Three-index conditions on a few orbitals: HPSH, (7e, 7o)

The model geometry is planar Cs, with these bond lengths in Å: P–S 2.10; P–H1 1.43; S–H2 1.35. Angles: H1–P–S 91°, H2–S–P 95°. Dihedral: H1–P–S–H2 180°. H is the Coulomb Hamiltonian of 7 electrons in the 7 natural orbitals of a ²A″ CASSCF/cc-pVDZ solution, with 13 inner orbitals (10 a′, 3 a″) kept full. This finite model is defined by its integrals in double precision, and its lower bounds say nothing about the continuum.

Orbitals (Cs labels; main atomic weights):
1 (a′): σ(P–S); S 3p 56%, P 3p 31%
2 (a′): mixed; P 3p 29%, S 3p 27%, H1 1s 22%
3 (a′): σ(P–H1, S–H2); S 3p 28%, P 3p 27%, H1 1s 25%
4 (a″): P 3pπ
5 (a′): σ*(P–H1, S–H2); H1 1s 31%, H2 1s 24%, P 3p 23%
6 (a′): σ*(P–S, P–H, S–H); S 3p 32%, P 3p 26%, H2 1s 17%
7 (a′): σ*(P–S); P 3p 41%, S 3p 25%

The determinant Φ with occupations |2221000⟩ and unpaired spins up lies at −739.4211 hartree. E is H's lowest doublet eigenvalue, in millihartree (mEh) from there, and −E will be called the correlation energy. On which orbitals must T1 and T2′ be imposed to mend the DQG lower bound?

Energy bounds are rounded outwards (lower ones down, upper ones up). The gaps and percentages that follow come from the printed numbers.

⟨H⟩ is linear in the one- and two-electron density matrices (the moments), so its minimum under conditions that every state obeys is a lower bound, here certified in interval arithmetic. The minimizing moments are called the optimum. With annihilators a, occupations n = a†a and their total N, ⟨B†B⟩ ≥ 0 for any linear combination B of monomials aa (D), a†a† (Q) or a†a (G). For aaa (T1) or a†aa (T2), the three-electron terms cancel in ⟨B†B + BB†⟩ ≥ 0. T2′ is ⟨B†B + CC†⟩ ≥ 0, where C is of type a†aa and B adds single annihilators to it. With S_z = S = 1/2, the sum rules are ⟨X(N↑ − 4)⟩ = ⟨X(N↓ − 3)⟩ = ⟨XS₊⟩ = 0 for X = 1 or a†a.

Full CI (364 ²A″ functions) gives a state Ψ with the leading weights |2221000⟩ 0.964, |2111110⟩ 0.0063, |2201200⟩ 0.0036, |0221002⟩ 0.0035, |1211011⟩ 0.0030, |2021200⟩ 0.0022 and occupations 1.979, 1.978, 1.972, 1.000, 0.026, 0.023, 0.022. Ψ proves E ≤ −45.9456 and is numerically exact, so a lower bound's gap to that is its own slack. DQG gives E ≥ −48.78 in 1.3 s, a gap of 2.8344 mEh, or 6.2% of the correlation energy.

Restricted to k orbitals, T1 and T2′ are matrices with one row for each operator, or C(2k,3) + 2k C(2k,2) + 2k rows. The DQG optimum, with (uncertified) occupations 1.976, 1.977, 1.971, 1.000, 0.028, 0.025, 0.024, violates them by over 10⁻⁵ on 6 of the 21 pairs, 24 of the 35 triples and 35 of the 35 quadruples of orbitals. An eigenvalue is the least value of a condition's mean square over B with coefficients of norm 1. Each line below adds the conditions on one of the most violated sets to DQG, or on all sets of a size at once, as separate matrices.
orbitals | rows | lowest eigenvalue | E ≥ | DQG gap closed
{4,7} | 32 | −0.00032 | −48.78 | 0%
{3,4} | 32 | −0.00030 | −48.78 | 0%
{5,6,7} | 116 | −0.0016 | −48.74 | 1.4%
{1,2,3} | 116 | −0.0015 | −48.76 | 0.7%
{4,5,7} | 116 | −0.00061 | −48.77 | 0.4%
{1,2,6,7} | 288 | −0.0022 | −48.64 | 4.9%
{1,2,3,7} | 288 | −0.0021 | −48.66 | 4.2%
{1,5,6,7} | 288 | −0.0020 | −48.65 | 4.6%
{1,2,3,6} | 288 | −0.0018 | −48.71 | 2.5%
all pairs | 672 | – | −48.78 | 0%
all triples | 4060 | – | −48.70 | 2.8%

Now grow the best of those quadruples, 1 [σ(P–S)], 2 [mixed], 6 [σ*(P–S, P–H, S–H)] and 7 [σ*(P–S)], by adding each time the orbital that exposes the lowest eigenvalue. The DQG optimum violates T1 on the set. Take B₁ = a₇↓a₇↑a₂↓, B₂ = a₆↓a₆↑a₁↓, B₃ = a₇↓a₆↑a₁↓ and B₄ = a₇↓a₇↑a₁↓, with {B₁†, B₂} = 0 (braces are anticommutators).
rounded mean of | Ψ | DQG
{B₁†, B₁} = n₂↓n₇↑n₇↓ + (1−n₂↓)(1−n₇↑)(1−n₇↓) = 1 − n₂↓ − n₇↑ − n₇↓ + n₂↓n₇↑ + n₂↓n₇↓ + n₇↑n₇↓ | 0.01352 | 0.01263
{B₂†, B₂} = n₁↓n₆↑n₆↓ + (1−n₁↓)(1−n₆↑)(1−n₆↓) | 0.00875 | 0.00915
{B₃†, B₃} = n₁↓n₆↑n₇↓ + (1−n₁↓)(1−n₆↑)(1−n₇↓) | 0.00386 | 0.00319
{B₄†, B₄} = n₁↓n₇↑n₇↓ + (1−n₁↓)(1−n₇↑)(1−n₇↓) | 0.00361 | 0.00270
{B₁†, B₃} = [n₇↓ + (1−n₇↓)]a†₂↓a†₇↑a₆↑a₁↓ = a†₂↓a†₇↑a₆↑a₁↓ | −0.00260 | −0.00310
{B₁†, B₄} = [n₇↑n₇↓ − (1−n₇↑)(1−n₇↓)]a†₂↓a₁↓ = −(1 − n₇↑ − n₇↓)a†₂↓a₁↓ | 0.00136 | 0.00342
{B₂†, B₃} = [n₁↓n₆↑ − (1−n₁↓)(1−n₆↑)]a†₆↓a₇↓ = −(1 − n₁↓ − n₆↑)a†₆↓a₇↓ | −0.00224 | −0.00214
{B₂†, B₄} = [n₁↓ + (1−n₁↓)]a†₆↑a†₆↓a₇↓a₇↑ = a†₆↑a†₆↓a₇↓a₇↑ | 0.00331 | 0.00320
{B₃†, B₄} = [n₁↓n₇↓ − (1−n₁↓)(1−n₇↓)]a†₆↑a₇↑ = −(1 − n₁↓ − n₇↓)a†₆↑a₇↑ | −0.00080 | −0.00026
For B = 2B₁ + 2B₂ + 3B₃ − 4B₄, the last column gives ⟨B†B + BB†⟩ = 4×0.01263 + 4×0.00915 + 9×0.00319 + 16×0.00270 − 12×0.00310 − 16×0.00342 − 12×0.00214 − 16×0.00320 + 24×0.00026 = −0.00353, against 0.06798 in Ψ.
The DQG optimum violates T2′ on the set. Take B₁ = a†₂↑a₆↓a₁↓, B₂ = a†₆↑a₇↓a₆↓, B₃ = a†₂↑a₇↓a₁↓ and B₄ = a†₇↑a₇↓a₆↓.
rounded mean of | Ψ | DQG
{B₁†, B₁} = n₁↓(1−n₂↑)n₆↓ + (1−n₁↓)n₂↑(1−n₆↓) = n₂↑ − n₁↓n₂↑ + n₁↓n₆↓ − n₂↑n₆↓ | 0.01002 | 0.00973
{B₂†, B₂} = (1−n₆↑)n₆↓n₇↓ + n₆↑(1−n₆↓)(1−n₇↓) | 0.00456 | 0.00247
{B₃†, B₃} = n₁↓(1−n₂↑)n₇↓ + (1−n₁↓)n₂↑(1−n₇↓) | 0.00417 | 0.00213
{B₄†, B₄} = n₆↓(1−n₇↑)n₇↓ + (1−n₆↓)n₇↑(1−n₇↓) | 0.00274 | 0.00099
{B₁†, B₂} = −[n₆↓ + (1−n₆↓)]a†₁↓a†₆↑a₇↓a₂↑ = −a†₁↓a†₆↑a₇↓a₂↑ | 0.00108 | 0.00172
{B₁†, B₃} = [n₁↓(1−n₂↑) − (1−n₁↓)n₂↑]a†₆↓a₇↓ = (n₁↓ − n₂↑)a†₆↓a₇↓ | −0.00408 | −0.00348
{B₁†, B₄} = −[n₆↓ + (1−n₆↓)]a†₁↓a†₇↑a₇↓a₂↑ = −a†₁↓a†₇↑a₇↓a₂↑ | −0.00060 | −0.00018
{B₂†, B₃} = [n₇↓ + (1−n₇↓)]a†₂↑a†₆↓a₆↑a₁↓ = a†₂↑a†₆↓a₆↑a₁↓ | −0.00050 | −0.00009
{B₂†, B₄} = −[n₆↓n₇↓ − (1−n₆↓)(1−n₇↓)]a†₇↑a₆↑ = (1 − n₆↓ − n₇↓)a†₇↑a₆↑ | −0.00208 | −0.00132
{B₃†, B₄} = [n₇↓ + (1−n₇↓)]a†₁↓a†₇↑a₆↓a₂↑ = a†₁↓a†₇↑a₆↓a₂↑ | 0.00043 | 0.00094
For B = B₁ − B₂ + 2B₃ − 2B₄, the last column gives ⟨B†B + BB†⟩ = 0.00973 + 0.00247 + 4×0.00213 + 4×0.00099 − 2×0.00172 − 4×0.00348 + 4×0.00018 + 4×0.00009 − 4×0.00132 − 8×0.00094 = −0.00440, against 0.01638 in Ψ. With 288 rows on {1,2,6,7} (1.4 s), E ≥ −48.64: 4.9% of the DQG gap is closed.

Adding orbital 3, 4 or 5 would expose an eigenvalue of −0.0032, −0.00039 or −0.0031, so 3 [σ(P–H1, S–H2)] is next. The previous optimum violates T1 on the enlarged set. Take B₁ = a₇↑a₂↑a₁↑ and B₂ = a₆↑a₃↑a₂↑.
rounded mean of | Ψ | optimum
{B₁†, B₁} = n₁↑n₂↑n₇↑ + (1−n₁↑)(1−n₂↑)(1−n₇↑) = 1 − n₁↑ − n₂↑ − n₇↑ + n₁↑n₂↑ + n₁↑n₇↑ + n₂↑n₇↑ | 0.00325 | 0.00271
{B₂†, B₂} = n₂↑n₃↑n₆↑ + (1−n₂↑)(1−n₃↑)(1−n₆↑) | 0.00306 | 0.00206
{B₁†, B₂} = −[n₂↑ + (1−n₂↑)]a†₁↑a†₇↑a₆↑a₃↑ = −a†₁↑a†₇↑a₆↑a₃↑ | 0.00252 | 0.00253
In the last column the cross term's size exceeds the Cauchy–Schwarz limit √(0.00271×0.00206) = 0.00236. For B = B₁ − B₂, ⟨B†B + BB†⟩ = 0.00271 + 0.00206 − 2×0.00253 = −0.00029, against 0.00127 in Ψ.
The previous optimum violates T2′ on the enlarged set. Take B₁ = a†₃↑a₆↓a₁↓, B₂ = a†₂↑a₇↓a₃↓, B₃ = a†₃↑a₇↓a₂↓ and B₄ = a†₂↑a₆↓a₂↓, with {B₁†, B₂} = 0.
rounded mean of | Ψ | optimum
{B₁†, B₁} = n₁↓(1−n₃↑)n₆↓ + (1−n₁↓)n₃↑(1−n₆↓) = n₃↑ − n₁↓n₃↑ + n₁↓n₆↓ − n₃↑n₆↓ | 0.00941 | 0.01022
{B₂†, B₂} = (1−n₂↑)n₃↓n₇↓ + n₂↑(1−n₃↓)(1−n₇↓) | 0.00838 | 0.00763
{B₃†, B₃} = n₂↓(1−n₃↑)n₇↓ + (1−n₂↓)n₃↑(1−n₇↓) | 0.00807 | 0.00616
{B₄†, B₄} = (1−n₂↑)n₂↓n₆↓ + n₂↑(1−n₂↓)(1−n₆↓) | 0.00631 | 0.00424
{B₁†, B₃} = [(1−n₃↑) + n₃↑]a†₁↓a†₆↓a₇↓a₂↓ = a†₁↓a†₆↓a₇↓a₂↓ | −0.00357 | −0.00448
{B₁†, B₄} = −[n₆↓ + (1−n₆↓)]a†₁↓a†₂↑a₃↑a₂↓ = −a†₁↓a†₂↑a₃↑a₂↓ | 0.00155 | 0.00135
{B₂†, B₃} = −[n₇↓ + (1−n₇↓)]a†₃↑a†₃↓a₂↓a₂↑ = −a†₃↑a†₃↓a₂↓a₂↑ | −0.00490 | −0.00529
{B₂†, B₄} = [(1−n₂↑) + n₂↑]a†₃↓a†₇↓a₆↓a₂↓ = a†₃↓a†₇↓a₆↓a₂↓ | 0.00059 | 0.00084
{B₃†, B₄} = −[n₂↓ + (1−n₂↓)]a†₂↑a†₇↓a₆↓a₃↑ = −a†₂↑a†₇↓a₆↓a₃↑ | 0.00058 | 0.00118
For B = 2B₁ + 3B₂ + 4B₃ − 2B₄, the last column gives ⟨B†B + BB†⟩ = 4×0.01022 + 9×0.00763 + 16×0.00616 + 4×0.00424 − 16×0.00448 − 8×0.00135 − 24×0.00529 − 12×0.00084 − 16×0.00118 = −0.01333, against 0.06394 in Ψ. With 580 rows on {1,2,3,6,7} (2.9 s), E ≥ −47.738: 37% of the DQG gap is closed.

Adding orbital 4 or 5 would expose an eigenvalue of −0.00098 or −0.0047, so 5 [σ*(P–H1, S–H2)] is next. The previous optimum violates T1 on the enlarged set. Take B₁ = a₆↓a₃↑a₁↑ and B₂ = a₅↓a₃↑a₂↑.
rounded mean of | Ψ | optimum
{B₁†, B₁} = n₁↑n₃↑n₆↓ + (1−n₁↑)(1−n₃↑)(1−n₆↓) = 1 − n₁↑ − n₃↑ − n₆↓ + n₁↑n₃↑ + n₁↑n₆↓ + n₃↑n₆↓ | 0.00404 | 0.00378
{B₂†, B₂} = n₂↑n₃↑n₅↓ + (1−n₂↑)(1−n₃↑)(1−n₅↓) | 0.00138 | 0.00012
{B₁†, B₂} = [n₃↑ + (1−n₃↑)]a†₁↑a†₆↓a₅↓a₂↑ = a†₁↑a†₆↓a₅↓a₂↑ | 0.00169 | 0.00143
In the last column the cross term's size exceeds the Cauchy–Schwarz limit √(0.00378×0.00012) = 0.00067. For B = B₁ − 2B₂, ⟨B†B + BB†⟩ = 0.00378 + 4×0.00012 − 4×0.00143 = −0.00146, against 0.00280 in Ψ.
The previous optimum violates T2′ on the enlarged set. Take B₁ = a†₅↓a₇↑a₅↑ and B₂ = a†₅↓a₆↑a₅↑.
rounded mean of | Ψ | optimum
{B₁†, B₁} = n₅↑(1−n₅↓)n₇↑ + (1−n₅↑)n₅↓(1−n₇↑) = n₅↓ − n₅↑n₅↓ + n₅↑n₇↑ − n₅↓n₇↑ | 0.00388 | 0.00270
{B₂†, B₂} = n₅↑(1−n₅↓)n₆↑ + (1−n₅↑)n₅↓(1−n₆↑) | 0.00201 | 0.00087
{B₁†, B₂} = [n₅↑(1−n₅↓) − (1−n₅↑)n₅↓]a†₇↑a₆↑ = (n₅↑ − n₅↓)a†₇↑a₆↑ | 0.00222 | 0.00176
In the last column the cross term's size exceeds the Cauchy–Schwarz limit √(0.00270×0.00087) = 0.00153. For B = B₁ − 2B₂, ⟨B†B + BB†⟩ = 0.00270 + 4×0.00087 − 4×0.00176 = −0.00086, against 0.00304 in Ψ. With 1,024 rows on {1,2,3,5,6,7} (8.3 s), E ≥ −46.0194: 97% of the DQG gap is closed.

Orbital 4 [P 3pπ] comes last. With 1,652 rows on {1,2,3,4,5,6,7} (12 s), E ≥ −45.9686: 99.2% of the DQG gap is closed, and 0.0230 mEh (0.050% of the correlation energy) is left.

So 6 of the 7 orbitals, with 62% of the rows, bring 98% of what all 7 gain.